A few dressed operators in place of all of T1 and T2: 10 electrons in 8 orbitals of diazomethane with the three bonds at C each 8° out of plane

Diazomethane (CH₂N₂, SMILES C=[N+]=[N-], with its heavy atoms numbered from the left), with the three bonds at C each 8° out of plane. Its heavy atoms lie in the xy plane. Bond lengths in Å: C–N2 1.25; N2–N3 1.13; C–H4, C–H5 1.07. We keep 10 electrons in 8 localized RHF/cc-pVDZ orbitals, and freeze the other 12. Filled in the mean field: 1 = sp(N3), 2 = σ(C–H4), 3 = σ(C–H5), 4 = πz(N2–N3), 5 = π(C–N2). Empty: 6 = πz*(N2–N3), 7 = σ*(C–H4), 8 = σ*(C–H5).

H = Σ h_pq E_pq + ½ Σ (pq|rs)(E_pq E_rs − δ_qr E_ps), where E_pq = a_p†a_q + b_p†b_q, and a and b annihilate up and down electrons. Our bounds are for this finite model, defined by these rounded integrals, with h_pq = h_qp, (pq|rs) = (qp|rs) = (rs|pq) and all others zero. Repulsion integrals under 15 were replaced by their mean field. All energies are in millihartree.
h11 = −3512, h22 = −3863, h33 = −3863, h44 = −3836, h55 = −3777, h66 = −3426, h77 = −2931, h88 = −2931, h12 = −6, h13 = −6, h15 = −2, h23 = −141, h24 = 55, h25 = −4, h26 = 32, h27 = −446, h28 = −59, h34 = −55, h35 = −4, h36 = −32, h37 = −59, h38 = −446, h46 = −170, h47 = −25, h48 = 25, h67 = 58, h68 = −58, h78 = 18
(11|11) = 769, (11|22) = 173, (11|33) = 173, (11|44) = 441, (11|55) = 238, (11|66) = 560, (11|77) = 169, (11|88) = 169, (22|22) = 698, (22|33) = 398, (22|44) = 257, (22|55) = 411, (22|66) = 243, (22|77) = 641, (22|88) = 408, (33|33) = 698, (33|44) = 257, (33|55) = 411, (33|66) = 243, (33|77) = 408, (33|88) = 641, (44|44) = 579, (44|55) = 377, (44|66) = 558, (44|77) = 255, (44|88) = 255, (55|55) = 494, (55|66) = 346, (55|77) = 407, (55|88) = 407, (66|66) = 607, (66|77) = 240, (66|88) = 240, (77|77) = 642, (77|88) = 416, (88|88) = 642
(14|14) = 30, (16|16) = 78, (25|25) = 25, (27|27) = 151, (28|28) = 20, (35|35) = 25, (37|37) = 20, (38|38) = 151, (46|46) = 161, (57|57) = 16, (58|58) = 16, (78|78) = 20
(11|24) = 19, (11|26) = −39, (11|27) = 16, (11|34) = −19, (11|36) = 39, (11|38) = 16, (11|46) = −152, (11|47) = 20, (11|48) = −20, (22|23) = 17, (22|26) = 53, (22|36) = −16, (22|37) = 29, (22|38) = 95, (22|46) = 51, (22|47) = −21, (33|23) = 17, (33|26) = 16, (33|27) = 95, (33|28) = 29, (33|36) = −53, (33|46) = 51, (33|48) = 21, (44|26) = −29, (44|27) = 35, (44|36) = 29, (44|38) = 35, (44|46) = 48, (44|47) = 27, (44|48) = −27, (44|78) = −20, (55|24) = −16, (55|27) = 85, (55|34) = 16, (55|38) = 85, (55|46) = 89, (55|67) = 18, (55|68) = −18, (55|78) = −21, (66|26) = −35, (66|27) = 32, (66|36) = 35, (66|38) = 32, (66|46) = −31, (66|47) = 26, (66|48) = −26, (66|78) = −17, (77|26) = 47, (77|36) = −18, (77|37) = 23, (77|38) = 99, (77|46) = 52, (77|47) = −22, (77|68) = −15, (88|26) = 18, (88|27) = 99, (88|28) = 23, (88|36) = −47, (88|46) = 52, (88|48) = 22, (88|67) = 15
(14|16) = −46, (24|46) = −18, (25|57) = 17, (27|38) = 39, (27|67) = 19, (28|78) = 16, (34|46) = 18, (35|58) = 17, (37|78) = 16, (38|68) = −19

Can we bound the energy E of the lowest singlet to within 0.7 with a few well-chosen sums of cubic operators? The variational 2-RDM (two-electron reduced density matrix) lower bound, or bootstrap, is a semidefinite program. Its unknowns are the one- and two-body moments (expectation values), and it minimizes ⟨H⟩ under conditions that the true state meets. The moments that it finds, the minimizer, need not be those of any state. They can be taken real, and averaged over spin rotations. We start with the sum rules ⟨N⟩ = 10, ⟨E_pq N⟩ = 10⟨E_pq⟩ and ⟨S²⟩ = 0, and with ⟨O†O⟩ ≥ 0 for every O that removes two electrons (the P condition), adds two (Q) or moves one (G). The three-index conditions T1 and T2 are large, so we impose them only on a few chosen operators, such as eigenvectors of their matrices at the current minimizer. Each can give a separate inequality, or a row of a small matrix, which covers their combinations too. At each step we try further conditions, shortlist them by their results, and from that list keep the cheapest that meets the target, or else the cheapest that gains at least half as much as the best.

For orbital 1, say, α1 = a1†a1, β1 = b1†b1, α1′ = 1 − α1, n1 = E11, m1 = 2 − n1, and z1 projects on zero occupation. A configuration lists the number of electrons in each orbital. The upper bound comes from a truncated configuration-interaction (CI) trial state, here multireference CISD (up to two electrons moved from 22222000 or 22202200), at −22139.20. Its main configurations, with their weights rounded down, are 22222000 95.4%, 22202200 2.5%, 20222020 0.66%, 22022002 0.66%, 02222200 0.31%, 21122011 0.09%. We build several such states with the help of full CI, which is affordable here, and pick one with a small error. Full CI also guides the search, by showing how much is left to gain. Numbers are computed in floating point unless they are called proved. Proved bounds are rounded outwards. Unproved energies and gains can be off by 1 in their last digit, as we round them so that they add up. Working uses the printed numbers, an expectation value given without working uses the unrounded moments, and a 0 may be a small number rounded.

Step 1. P, Q and G give −22141.69, which leaves a gap of 2.49. We show a few of the moments, rounded, in units of 10⁻⁴. We mostly pick ones that differ a lot from the trial state's, or that a test below depends on.
moment | meaning | trial state | minimizer
m2n6 | holes in σ(C–H4) times electrons in πz*(N2–N3) | 12 | 210
n6n7 | electrons in πz*(N2–N3) times electrons in σ*(C–H4) | 11 | 211
n6n8 | electrons in πz*(N2–N3) times electrons in σ*(C–H5) | 11 | 211
n7n8 | electrons in σ*(C–H4) times electrons in σ*(C–H5) | 10 | 76
E72² | a pair from σ(C–H4) to σ*(C–H4) | −1633 | −1735
E83² | a pair from σ(C–H5) to σ*(C–H5) | −1633 | −1735
E87m1 | an electron from σ*(C–H4) to σ*(C–H5), times holes in sp(N3) | 0 | 76
Against the trial state, the minimizer changes the terms of H that move no electrons by +5.47. Among the others, it saves most on moving a pair from σ(C–H4) to σ*(C–H4) (−1.55), then a pair from σ(C–H5) to σ*(C–H5) (−1.55), then a pair from sp(N3) to πz*(N2–N3) (−0.91).
With K = n6 + n7 + n8 electrons excited, ⟨K(K − 1)⟩/⟨K⟩ would be 1 for double excitations alone. It is 1.03 in the trial state and 1.97 in the minimizer, whose excitations come in larger bunches.

Erdahl's T1 condition is ⟨O†O + OO†⟩ ≥ 0 for any sum O of products of three annihilators. The three-body terms cancel. T2 is like T1, but for products of a creator followed by two annihilators.
We count one eigenvector for each spin multiplet, and mark the quartets with a star. T1's lowest eigenvalues are −38, −34, −26, −25, −22, −22, −18, −15, −12, −12*. T2's lowest eigenvalues are −89, −83, −61, −58, −58, −54, −46, −42, −41, −39. The lowest eigenvector of T2 begins 0.45 b6†b6b4 + 0.44 a6†a6b4 + 0.34 a4†b4a4 + 0.31 a4†b1a1 + 0.22 a4†b6a6. These terms carry 66% of its weight, and on their own give ⟨O†O + OO†⟩ = 926, so the small terms are what makes it negative.

To find the numbered tests, we scan thousands of simple three-index inequalities at the minimizer, and pick a few that it breaks, favouring short ones with a large estimated gain.

T2′ extends T2 by letting each of its two squares add its own single annihilators, on any of the same orbitals, to O.
(1) This tests the amplitude for moving a pair from σ*(C–H4) to σ*(C–H5) with the T2′ operators u = a8†a2a7, v = β1′a2 and w = b7†a2b8, writing (u,v) for ⟨u†v + vu†⟩.
(u,u) = ⟨α2α7α8′ + α2′α7′α8⟩ = ⟨α7 − α2′α7 + α2′α8 − α7α8⟩ = 87 − 84 + 18 − 19 = 2
(v,v) = ⟨β1′α2 + β1′α2′⟩ = ⟨β1′⟩ = 38
(w,w) = ⟨α2β7′β8 + α2′β7β8′⟩ = ⟨β8 + α2′β7 − α2′β8 − β7β8⟩ = 87 + 80 − 18 − 19 = 130
(u,v) = ⟨−a8†a7β1′⟩ = −19
(u,w) = ⟨a8†b8†b7a7⟩ = 33
(v,w) = ⟨−b8†b7β1′⟩ = −19
For O = 6u + 2v − w, (O,O) = 36(2) + 4(38) + 130 + 24(−19) − 12(33) − 4(−19) = −422, which is impossible. The trial state gives 241.

Three sets in braces give the orbitals for each of O's three factors. Eigenvectors halfway to the trial state are taken at the mean of its moments and the minimizer's. Hastings's perturbative operators are [T, a_p] for empty p and [T†, a_p] for filled p, where T = ½ Σ (pi|qj) E_pi E_qj/(ε_i + ε_j − ε_p − ε_q), over filled i, j and empty p, q, has the double excitations of first-order perturbation theory, and ε is the diagonal of the Fock matrix.
A condition's cost is its number of Lagrange multipliers: one for an equation or inequality, and r(r + 1)/2 for each spin block with r rows, which makes 6304 for P, Q and G. Its gain is the rise in the bound when we add it and solve again.
To search for good orbitals for a type of condition, we estimate the gains of many choices, solve with up to three of the most promising, and list the best. Other candidates may just take the orbitals of a numbered test. In all we solve with 13 conditions, and list 12.
condition | cost | gain
lowest T1 eigenvector | 1 | 0.06
lowest T2 eigenvector | 1 | 0.27
(1) with any coefficients | 6 | 0.15
8 lowest T1 eigenvectors as separate inequalities | 8 | 0.41
8 lowest T2 eigenvectors as separate inequalities | 8 | 0.38
16 lowest T1 eigenvectors as separate inequalities | 16 | 0.45
8 lowest T1 eigenvectors as one matrix | 36 | 0.46
8 lowest T2 eigenvectors as one matrix | 36 | 0.41
8 lowest T2 eigenvectors halfway to the trial state as one matrix | 36 | 0.84
T1 on {2,3}{3,7}{2,3,8} | 101 | 0.22
T2′ on the commutators [H, a_p] | 300 | 0.00
T2′ on the perturbative operators | 300 | 0.12
We keep the 16 lowest T1 eigenvectors as separate inequalities, and the gap falls to 2.04.

Step 2.
moment | meaning | trial state | minimizer
m2n7 | holes in σ(C–H4) times electrons in σ*(C–H4) | 285 | 320
n6n7 | electrons in πz*(N2–N3) times electrons in σ*(C–H4) | 11 | 143
n6n8 | electrons in πz*(N2–N3) times electrons in σ*(C–H5) | 11 | 143
E32² | a pair from σ(C–H4) to σ(C–H5) | 27 | 55
E72² | a pair from σ(C–H4) to σ*(C–H4) | −1633 | −1714
⟨K(K − 1)⟩/⟨K⟩ is 1.70, against 1.03 in the trial state.

T1's lowest eigenvalues are −20, −17, −15, −11, −10, −9.5, −9.2, −8.4, −8.3, −7.3. T2's lowest eigenvalues are −43, −40, −34, −29, −26, −26, −25, −24, −24, −23. The lowest eigenvector of T2 begins 0.47 a6†a6b4 + 0.46 b6†b6b4 + 0.37 a4†b4a4 + 0.33 a4†b1a1 + 0.23 a4†b6a6. These terms carry 73% of its weight, and on their own give ⟨O†O + OO†⟩ = 1105.

(2) This tests the amplitude for moving a pair from σ(C–H4) to σ(C–H5) with the T1 operators u = a2b2a7, v = a3b3a7 and w = a2b2a6.
(u,u) = ⟨α2β2α7 + α2′β2′α7′⟩ = ⟨α7 + α2′β2′ − α2′α7 − β2′α7⟩ = 86 + 77 − 82 − 78 = 3
(v,v) = ⟨α3β3α7 + α3′β3′α7′⟩ = ⟨α7 + α3′β3′ − α3′α7 − β3′α7⟩ = 86 + 77 − 17 − 17 = 129
(w,w) = ⟨α2β2α6 + α2′β2′α6′⟩ = ⟨α6 + α2′β2′ − α2′α6 − β2′α6⟩ = 313 + 77 − 36 − 35 = 319
(u,v) = ⟨a3†b3†b2a2⟩ = 27
(u,w) = ⟨a7†a6 − a7†a6α2′ − a7†a6β2′⟩ = −27 − (−6) − (−6) = −15
(v,w) = 0
For O = 16u − 3v + w, (O,O) = 256(3) + 9(129) + 319 − 96(27) + 32(−15) − 6(0) = −824, which is impossible. The trial state gives 735.

We solve with 11 conditions, and list 10.
condition | cost | gain
lowest T1 eigenvector | 1 | 0.07
(2) with any coefficients | 6 | 0.05
8 lowest T1 eigenvectors as separate inequalities | 8 | 0.18
8 lowest T2 eigenvectors as separate inequalities | 8 | 0.23
16 lowest T2 eigenvectors as separate inequalities | 16 | 0.26
8 lowest T2 eigenvectors halfway to the trial state as one matrix | 29 | 0.40
8 lowest T1 eigenvectors as one matrix | 36 | 0.21
8 lowest T2 eigenvectors as one matrix | 36 | 0.25
T2 on {2,3,7,8}†{8}{2,3,8} | 246 | 0.12
8 lowest T1 eigenvectors in one matrix with those kept | 256 | 0.38
We keep the 8 lowest T2 eigenvectors as separate inequalities, and the gap falls to 1.81.

Step 3.
moment | meaning | trial state | minimizer
m3n8 | holes in σ(C–H5) times electrons in σ*(C–H5) | 285 | 316
n6n7 | electrons in πz*(N2–N3) times electrons in σ*(C–H4) | 11 | 77
n6n8 | electrons in πz*(N2–N3) times electrons in σ*(C–H5) | 11 | 77
E32² | a pair from σ(C–H4) to σ(C–H5) | 27 | 54
E72² | a pair from σ(C–H4) to σ*(C–H4) | −1633 | −1706
⟨K(K − 1)⟩/⟨K⟩ is 1.35, against 1.03 in the trial state.

T1's lowest eigenvalues are −11, −8.4, −7.9, −7.8, −6.9, −6.3, −5.7, −4.9, −4.6*, −4.5. T2's lowest eigenvalues are −18, −17, −16, −16, −16, −15, −14, −14, −13*, −13. The lowest eigenvector of T2 begins 0.30 a6†a6b4 + 0.29 b6†b6b4 + 0.23 a4†b1a1 − 0.19 a7†a7b2 + 0.19 a8†a8b3. These terms carry 30% of its weight, and on their own give ⟨O†O + OO†⟩ = 130.

(3) This tests the amplitude for moving a pair from σ(C–H4) to σ(C–H5) with the T1 operators u = a3b3a8, v = a2b2a8 and w = a5b5a8.
(u,u) = ⟨α3β3α8 + α3′β3′α8′⟩ = ⟨α8 + α3′β3′ − α3′α8 − β3′α8⟩ = 85 + 76 − 81 − 77 = 3
(v,v) = ⟨α2β2α8 + α2′β2′α8′⟩ = ⟨α8 + α2′β2′ − α2′α8 − β2′α8⟩ = 85 + 76 − 11 − 8 = 142
(w,w) = ⟨α5β5α8 + α5′β5′α8′⟩ = ⟨α8 + α5′β5′ − α5′α8 − β5′α8⟩ = 85 + 4 − 2 − 2 = 85
(u,v) = ⟨a3†b3†b2a2⟩ = 27
(u,w) = ⟨a5†b5†b3a3⟩ = 14
(v,w) = ⟨a5†b5†b2a2⟩ = 14
For O = 11u − 2v − w, (O,O) = 121(3) + 4(142) + 85 − 44(27) − 22(14) + 4(14) = −424, which is impossible. The trial state gives 325. Mixing in 424/749 ≈ 57% of the trial state would repair it, so alone it can close at most that much of the gap.

We solve with 11 conditions, and list 10.
condition | cost | gain
lowest T1 eigenvector | 1 | 0.07
lowest T2 eigenvector | 1 | 0.11
(3) alone | 1 | 0.04
8 lowest T1 eigenvectors as separate inequalities | 8 | 0.19
8 lowest T2 eigenvectors as separate inequalities | 8 | 0.20
8 lowest T1 eigenvectors as one matrix | 36 | 0.32
8 lowest T2 eigenvectors as one matrix | 36 | 0.22
8 lowest T2 eigenvectors in one matrix with those kept | 136 | 0.28
T2 on {2,7,8}†{3}{3,7,8} | 141 | 0.04
8 lowest T1 eigenvectors in one matrix with those kept | 256 | 0.42
We keep the 8 lowest T1 eigenvectors as one matrix, and the gap falls to 1.49.

Step 4. The unit is now 10⁻⁵.
moment | meaning | trial state | minimizer
z1 | sp(N3) empty | 315 | 354
n6n7 | electrons in πz*(N2–N3) times electrons in σ*(C–H4) | 106 | 799
n6n8 | electrons in πz*(N2–N3) times electrons in σ*(C–H5) | 106 | 799
E72² | a pair from σ(C–H4) to σ*(C–H4) | −16326 | −17052
E31E12 | electrons from sp(N3) to σ(C–H5) and from σ(C–H4) to sp(N3) | 0 | 110
Against the trial state, the minimizer changes the terms of H that move no electrons by +3.52. Among the others, it saves most on moving a pair from σ(C–H4) to σ*(C–H4) (−1.10), then a pair from σ(C–H5) to σ*(C–H5) (−1.10), then a pair from sp(N3) to πz*(N2–N3) (−0.57).
⟨K(K − 1)⟩/⟨K⟩ is 1.37, against 1.03 in the trial state.

T1's lowest eigenvalues are −83, −68, −63, −61, −49*, −47, −40, −38, −33, −31. T2's lowest eigenvalues are −188, −156, −154, −151, −148*, −147, −139, −130, −122, −121. The lowest eigenvector of T2 begins 0.41 b1†b6b1 + 0.41 a1†b6a1 − 0.40 a4†b6a4 − 0.39 b4†b6b4 − 0.18 b7†b8b6 − 0.18 b8†b7b6. These terms carry 71% of its weight, and on their own give ⟨O†O + OO†⟩ = 2063.

(4) This tests the amplitude for moving an electron from σ(C–H4) to σ(C–H5) with the T2′ operators u = b1†a1b3, v = α1′a2 and w = β1′a2.
(u,u) = ⟨α1β1′β3 + α1′β1β3′⟩ = ⟨β1′ − α1′β1′ + α1′β3′ − β1′β3′⟩ = 357 − 354 + 81 − 82 = 2
(v,v) = ⟨α1′α2 + α1′α2′⟩ = ⟨α1′⟩ = 357
(w,w) = ⟨β1′α2 + β1′α2′⟩ = ⟨β1′⟩ = 357
(u,v) = ⟨−a1†b3†b1a2⟩ = −17
(u,w) = ⟨a1†b3†b1a2⟩ = 17
(v,w) = ⟨α1′β1′⟩ = 354
For O = u + v − w, (O,O) = 2 + 357 + 357 + 2(−17) − 2(17) − 2(354) = −60, which is impossible. The trial state gives 0.1.

condition | cost | gain
(4) with any coefficients | 6 | 0.00
8 lowest T1 eigenvectors as separate inequalities | 8 | 0.05
8 lowest T2 eigenvectors as separate inequalities | 8 | 0.10
8 lowest T1 eigenvectors as one matrix | 29 | 0.07
8 lowest T2 eigenvectors as one matrix | 29 | 0.14
8 lowest T2 eigenvectors halfway to the trial state as one matrix | 29 | 0.22
T2 on {3,6,7,8}†{2}{7} | 46 | 0.00
16 lowest T1 eigenvectors as one matrix | 97 | 0.14
8 lowest T2 eigenvectors in one matrix with those kept | 121 | 0.16
8 lowest T1 eigenvectors in one matrix with those kept | 441 | 0.22
We keep the 8 lowest T2 eigenvectors halfway to the trial state as one matrix, and the gap falls to 1.27.

Step 5.
moment | meaning | trial state | minimizer
z1 | sp(N3) empty | 315 | 351
n6n7 | electrons in πz*(N2–N3) times electrons in σ*(C–H4) | 106 | 617
n6n8 | electrons in πz*(N2–N3) times electrons in σ*(C–H5) | 106 | 619
E72² | a pair from σ(C–H4) to σ*(C–H4) | −16326 | −16989
E31E12 | electrons from sp(N3) to σ(C–H5) and from σ(C–H4) to sp(N3) | 0 | −59
⟨K(K − 1)⟩/⟨K⟩ is 1.31, against 1.03 in the trial state.

T1's lowest eigenvalues are −88, −79, −60, −57, −49, −47, −40, −40, −27, −27*. T2's lowest eigenvalues are −137, −135, −124, −115, −106, −96, −93, −92, −90, −86*.

(5) This tests the amplitude for moving an electron from σ(C–H4) to σ(C–H5) with the T2 operators u = b1†a1a2, v = b1†a1a3 and w = b1†a1a4.
(u,u) = ⟨α1β1′α2 + α1′β1α2′⟩ = ⟨β1′ − α1′β1′ + α1′α2′ − β1′α2′⟩ = 0
(v,v) = ⟨α1β1′α3 + α1′β1α3′⟩ = ⟨β1′ − α1′β1′ + α1′α3′ − β1′α3′⟩ = 0
(w,w) = ⟨α1β1′α4 + α1′β1α4′⟩ = ⟨β1′ − α1′β1′ + α1′α4′ − β1′α4′⟩ = 3
(u,v) = ⟨−a3†a2α1′ + a3†a2β1′⟩ = 13
(u,w) = ⟨−a4†a2α1′ + a4†a2β1′⟩ = −4
(v,w) = ⟨−a4†a3α1′ + a4†a3β1′⟩ = 4
For O = 2u − 2v + w, (O,O) = 4(0) + 4(0) + 3 − 8(13) + 4(−4) − 4(4) = −133, which is impossible. The trial state gives 0.2.

We solve with 11 conditions, and list 10.
condition | cost | gain
lowest T2 eigenvector | 1 | 0.03
(5) with any coefficients | 6 | 0.01
8 lowest T1 eigenvectors as separate inequalities | 8 | 0.05
8 lowest T2 eigenvectors as separate inequalities | 8 | 0.09
8 lowest T1 eigenvectors as one matrix | 36 | 0.09
8 lowest T2 eigenvectors as one matrix | 36 | 0.09
16 lowest T1 eigenvectors as one matrix | 97 | 0.13
T2 on {2,7}†{2,7}{3,8} | 172 | 0.01
8 lowest T2 eigenvectors in one matrix with those kept | 277 | 0.15
8 lowest T1 eigenvectors in one matrix with those kept | 468 | 0.19
We keep the 16 lowest T1 eigenvectors as one matrix, and the gap falls to 1.14.

Step 6.
moment | meaning | trial state | minimizer
z5 | π(C–N2) empty | 12 | 24
n6n7 | electrons in πz*(N2–N3) times electrons in σ*(C–H4) | 106 | 484
n6n8 | electrons in πz*(N2–N3) times electrons in σ*(C–H5) | 106 | 481
E72² | a pair from σ(C–H4) to σ*(C–H4) | −16326 | −16995
E75E56 | electrons from π(C–N2) to σ*(C–H4) and from πz*(N2–N3) to π(C–N2) | −1 | −21
⟨K(K − 1)⟩/⟨K⟩ is 1.24, against 1.03 in the trial state.

T1's lowest eigenvalues are −47, −43, −35, −26, −22, −19, −18, −17, −15, −13. T2's lowest eigenvalues are −97, −85, −80, −76, −70, −66, −65, −64, −60*, −58*. The lowest eigenvector of T2 begins 0.19 a3†a8b2 − 0.19 a2†a7b2 − 0.19 a3†a8b3 + 0.19 a2†a7b3 + 0.19 a2†a8b3. These terms carry 18% of its weight, and on their own give ⟨O†O + OO†⟩ = 69.

(6) This tests the amplitude for moving an electron from πz*(N2–N3) to σ*(C–H4) with the T2 operators u = b5†a5a6, v = b5†a5a7 and w = b5†a5a8.
(u,u) = ⟨α5β5′α6 + α5′β5α6′⟩ = ⟨α5′ − α5′β5′ − α5′α6 + β5′α6⟩ = 26 − 24 − 18 + 14 = −2, which is already impossible
(v,v) = ⟨α5β5′α7 + α5′β5α7′⟩ = ⟨α5′ − α5′β5′ − α5′α7 + β5′α7⟩ = 26 − 24 − 19 + 18 = 1
(w,w) = ⟨α5β5′α8 + α5′β5α8′⟩ = ⟨α5′ − α5′β5′ − α5′α8 + β5′α8⟩ = 26 − 24 − 19 + 18 = 1
(u,v) = ⟨−a7†a6α5′ + a7†a6β5′⟩ = −(−4) + 2 = 6
(u,w) = ⟨−a8†a6α5′ + a8†a6β5′⟩ = −4 + (−2) = −6
(v,w) = ⟨−a8†a7α5′ + a8†a7β5′⟩ = −(−2) + (−2) = 0
For O = 2u − v + w, (O,O) = 4(−2) + 1 + 1 − 4(6) + 4(−6) − 2(0) = −54, which is impossible. The trial state gives 0.1.

condition | cost | gain
lowest T2 eigenvector | 1 | 0.04
(6) with any coefficients | 6 | 0.01
8 lowest T1 eigenvectors as separate inequalities | 8 | 0.06
8 lowest T2 eigenvectors as separate inequalities | 8 | 0.08
16 lowest T1 eigenvectors as separate inequalities | 16 | 0.08
8 lowest T1 eigenvectors as one matrix | 36 | 0.10
8 lowest T2 eigenvectors as one matrix | 36 | 0.08
T2 on {6,7,8}†{8}{2,3} | 99 | 0.00
8 lowest T2 eigenvectors in one matrix with those kept | 277 | 0.11
8 lowest T1 eigenvectors in one matrix with those kept | 961 | 0.25
We keep the 8 lowest T1 eigenvectors in one matrix with those kept, and the gap falls to 0.89.

We stop here, at our limit of six steps.

These six additions cost 1147, and fall short of the target. Leaving out each addition in turn would lose 0.00, 0.00, 0.00, 0.22, 0.00 and 0.25. For comparison, P, Q and G would leave 1.01 with all of T1 at a cost of 15792, or 0.46 with all of T2′ at a cost of 164856.

For the conditions that we kept, the Lagrange multipliers write H as a constant plus terms with nonnegative expectation values (a sum-of-squares certificate, too long to print). Rounding them and the trial state, checking in exact arithmetic and rounding the result outwards proves −22140.10 ≤ E ≤ −22139.20.
Evaluating the certificate in the trial state shows where the remaining gap is, rounded so as to add up: 0.09 in P, 0.15 in Q, 0.39 in G, 0.11 in step 4's addition and 0.15 in step 6's addition. The other conditions have under 0.01 each. Full CI gives −22139.64, so 0.44 of the gap is the trial state's own error.